Building a superpotential for the Hellmann pseudopotential, one function at a time

In the continuum in three dimensions, H = −½∇² + V(r) in atomic units, with V(r) = −1/r + 20e^(−2r)/r. Bound the lowest level E with ℓ = 0 and with ℓ = 1 by factorizing H. Errors are relative to the binding energy.

Bounds are rounded outwards (lower ones down, upper ones up). Errors come from the printed numbers, unless stated otherwise.

For ℓ = 0 and any φ(r), let A = d/dr − 1/r + φ. On reduced radial functions H = ½A†A + L, where L = V + ½(φ′ + 2φ/r − φ²), so E ≥ inf L (Barta), as A†A ≥ 0. If the solution of Au = 0 has a finite norm and energy, it gives the upper bound ⟨L⟩. Maximizing inf L is a convex problem. Of 26 candidate terms, each step adds the one that does best and can be rounded and proved in interval arithmetic, with near ties going to the shorter formula. A few of the others, picked by rank, are compared with it, using unrounded and uncertified optima. The tables give each step's bounds, L at a few radii, and the time to round and prove the lower bound. Errors are measured from the middle of the node count's interval.

1. Alone, r/√(25 + r²) leaves an error of 38%. Using r/(25 + r²) instead would make it 1.1 times as large, and using r e^(−0.2r) instead would make it 1.2 times as large. With φ = 0.66r/√(25 + r²), L = −1/r + 0.99/√(25 + r²) − 0.2178r²/(25 + r²) − 0.33r²/(25 + r²)^(3/2) + 20e^(−2r)/r ≥ −0.226, tightest at r ≈ 2.6 and 30. Here u = r exp(−0.66√(25 + r²)).
2. Adding e^(−r) removes 72% of the error. That gain would be 45% as large with r e^(−0.25r²), 11% with r/(25 + r²) and 1.9% with 1/√r. With φ = 0.582r/√(25 + r²) − 2.8e^(−r), L = −1/r + 0.873/√(25 + r²) − 0.169362r²/(25 + r²) − 0.291r²/(25 + r²)^(3/2) − 2.8e^(−r)/r + 1.4e^(−r) + 1.6296r e^(−r)/√(25 + r²) + 20e^(−2r)/r − 3.92e^(−2r) ≥ −0.181, tightest at r ≈ 2.2 and 17. Here u = r exp(−0.582√(25 + r²) − 2.8e^(−r)).
3. Adding r e^(−r) removes 76% of the error. That gain would be 84% as large with e^(−0.5r), 79% with r/√(1 + r²) and 76% with 1/√r. With φ = 0.54r/√(25 + r²) − 4.4e^(−r) + 0.54r e^(−r), L = −1/r + 0.81/√(25 + r²) − 0.1458r²/(25 + r²) − 0.27r²/(25 + r²)^(3/2) − 4.4e^(−r)/r + 3.01e^(−r) − 0.27r e^(−r) + 2.376r e^(−r)/√(25 + r²) − 0.2916r²e^(−r)/√(25 + r²) + 20e^(−2r)/r − 9.68e^(−2r) + 2.376r e^(−2r) − 0.1458r²e^(−2r) ≥ −0.1679, tightest at r ≈ 2.0 and 4.7.
4. Adding r e^(−r²) removes 57% of the error. That gain would be 57% as large with e^(−0.5r). With φ = 0.54r/√(25 + r²) − 4e^(−r) + 0.33r e^(−r) − 0.66r e^(−r²), φ′ = 13.5/(25 + r²)^(3/2) + 4e^(−r) + 0.33(1 − r)e^(−r) + 0.66(2r² − 1)e^(−r²) and L ≥ −0.1656, tightest at r ≈ 2.6 and 5.2.

A validated node count gives −0.163831 < E < −0.163830.
step | lower | error | upper | error | L(1) | L(2.8) | L(4.4) | L(6.5) | L(10) | time
1 | −0.226 | 38% | 0.064 | 139% | 1.890 | −0.224 | −0.195 | −0.195 | −0.209 | 20 ms
2 | −0.181 | 10% | −0.1588 | 3.1% | 0.941 | −0.173 | −0.166 | −0.173 | −0.178 | 30 ms
3 | −0.1679 | 2.5% | −0.16313 | 0.43% | 0.3894 | −0.1630 | −0.1676 | −0.1659 | −0.1635 | 40 ms
4 | −0.1656 | 1.1% | −0.16361 | 0.13% | 0.0222 | −0.1651 | −0.1651 | −0.1649 | −0.1635 | 70 ms

Refitting without one term multiplies the final unrounded error by 50 (r/√(25 + r²)), 17 (e^(−r)), 3.8 (r e^(−r)) and 2.4 (r e^(−r²)). At step 4 the dual optimum (uncertified), the lowest-energy distribution that these terms can't rule out, puts probabilities 0.018, 0.221 and 0.761 at r ≈ 1.40, 2.52 and 5.06. Its ⟨r⟩ ≈ 4.43 and ⟨V⟩ ≈ −0.224 compare with the true 4.67 and −0.223.

For ℓ = 1, L = V + ½(φ′ + 4φ/r − φ²).

1. Alone, r/√(4 + r²) leaves an error of 8.9%. Using r/(25 + r²) instead would make it 1.5 times as large, and using r e^(−0.2r) instead would make it 1.5 times as large. With φ = 0.477r/√(4 + r²), L = −1/r + 1.1925/√(4 + r²) − 0.1137645r²/(4 + r²) − 0.2385r²/(4 + r²)^(3/2) + 20e^(−2r)/r ≥ −0.1155, tightest at r ≈ 3.8 and 15. Here u = r² exp(−0.477√(4 + r²)).
2. Adding r e^(−0.25r²) removes 35% of the error. That gain would be 47% as large with a constant. With φ = 0.45r/√(4 + r²) − 0.2r e^(−0.25r²), L = −1/r + 1.125/√(4 + r²) − 0.10125r²/(4 + r²) − 0.225r²/(4 + r²)^(3/2) − 0.5e^(−0.25r²) + 0.05r²e^(−0.25r²) + 20e^(−2r)/r + 0.09r²e^(−0.25r²)/√(4 + r²) − 0.02r²e^(−0.5r²) ≥ −0.1122, tightest at r ≈ 5.3. Here u = r² exp(−0.45√(4 + r²) − 0.4e^(−0.25r²)).
3. Adding a constant removes 36% of the error. That gain would be 88% as large with e^(−0.5r). With φ = 0.7r/√(4 + r²) − 0.1r e^(−0.25r²) − 0.237, L = −1.474/r − 0.0280845 + 1.75/√(4 + r²) + 0.1659r/√(4 + r²) − 0.245r²/(4 + r²) − 0.35r²/(4 + r²)^(3/2) − 0.25e^(−0.25r²) − 0.0237r e^(−0.25r²) + 0.025r²e^(−0.25r²) + 20e^(−2r)/r + 0.07r²e^(−0.25r²)/√(4 + r²) − 0.005r²e^(−0.5r²) ≥ −0.11, tightest at r ≈ 2.7 and 5.4.

A validated node count gives −0.10606 < E < −0.10605.
step | lower | error | upper | error | L(2) | L(3.8) | L(5.9) | L(8.8) | L(10) | time
1 | −0.1155 | 8.9% | −0.094 | 11% | 0.0057 | −0.1154 | −0.1144 | −0.1148 | −0.1149 | 20 ms
2 | −0.1122 | 5.8% | −0.1031 | 2.8% | −0.0839 | −0.1049 | −0.1118 | −0.1090 | −0.1083 | 30 ms
3 | −0.11 | 3.7% | −0.1031 | 2.8% | −0.0692 | −0.1078 | −0.1099 | −0.1097 | −0.1098 | 40 ms

At step 3 the dual optimum (uncertified), the lowest-energy distribution that these terms can't rule out, puts probabilities 0.199, 0.578 and 0.223 at r ≈ 2.63, 5.53 and 11.8. Its ⟨r⟩ ≈ 6.35 and ⟨V⟩ ≈ −0.191 compare with the true 6.24 and −0.181.

These factorizations alone put the excitation energy between 0.0536 and 0.0625.